Particular solutions in a convex pentagon

The vertices are A(0, 0), B(2, 0), C(3, 1), D(2, 2) and E(1, 2), anticlockwise. Enclose the lowest eigenvalues of the continuum −∇² with hard walls.

Bounds are rounded outwards (lower ones down, upper ones up), and the relative error ε is rounded up.

In polar coordinates about a corner, with θ = 0 on the next side and continuous across the polygon, write [ν] = J_ν(2.24r) sin νθ. If ν is a multiple of 180°/angle, this vanishes on both adjacent sides. The sum u of the terms below solves −∇²u = 2.24²u exactly, and is fitted to be small on the walls. Every fit starts from an accurate finite-element estimate of the level.

corner | angle | terms | r, θ at (1.6, 1) | value there
A | 63.43° | −0.4[2.838] + 0.5[5.675] | 1.887, 32.0° | −0.1758
B | 135° | 1.65[4/3] − 0.12[8/3] − 2.16[4] − 2.25[16/3] | 1.077, 66.8° | 1.0282
C | 90° | −3.43[2] − 0.44[4] | 1.400, 45.0° | −1.6655
D | 135° | 1.65[4/3] − 1.61[4] + 1.45[16/3] | 1.077, 68.2° | 0.9927
E | 116.57° | 1.53[1.544] − 0.18[3.088] − 0.6[4.633] | 1.166, 57.5° | 0.8168

side | u at its midpoint, corner by corner | proved bound on its size along the side
AB | 0.0759 + 0.1038 − 0.1741 = 0.0056 | 0.0058
BC | 0.0840 − 0.1103 + 0.0274 = 0.0011 | 0.0057
CD | 0.0532 − 0.3007 + 0.2456 = −0.0019 | 0.0044
DE | −0.1376 + 0.6960 − 0.5573 = 0.0011 | 0.0037
EA | −0.2788 + 0.5021 − 0.2205 = 0.0028 | 0.0041

On the disc of radius 0.95 about (1.6, 1), the angular mean of u is 0.9964 J₀(2.24r), whose square integrates to 0.9964²π×0.95²(J₀² + J₁²), with J₀ = 0.1507 and J₁ = 0.5652 at the rim. So ‖u‖ ≥ 0.981. Then ε = (wall maximum)√area/‖u‖ ≤ 0.0058√4/0.981 ≤ 0.012, and Moler–Payne puts a level between 2.24²/(1 ± ε), in [4.95, 5.08]. It is λ₁, since finite elements prove λ₂ ≥ 11.2. Longer sums, with the wavenumber refitted, give:

terms | relative error ε | lower | upper | time
16 | 0.0068 | 4.997 | 5.066 | 0.1 s
24 | 0.00023 | 5.0313 | 5.0337 | 0.2 s
32 | 9.0×10⁻⁶ | 5.032415 | 5.032507 | 0.2 s
40 | 1.4×10⁻⁷ | 5.0324601 | 5.0324617 | 0.3 s

With one corner left out and all 32 terms placed at the others, ε is 0.020 without B (ν = 4/3), 0.015 without D (ν = 4/3), 0.0088 without E (ν = 1.544), 0.00013 without C (ν = 2) and 6.2×10⁻⁵ without A (ν = 2.838).

Higher levels are enclosed in the same way, and numbered by finite-element bounds on their neighbours.

level | the one before ≤ | the next ≥ | ε, 40 terms | enclosure
2 | 5.04 | 13.5 | 2.9×10⁻⁶ | 11.383239 to 11.383306
3 | 11.4 | 19.1 | 9.1×10⁻⁷ | 13.655420 to 13.655446
4 | 13.7 | 23.0 | 1.5×10⁻⁵ | 19.44529 to 19.44588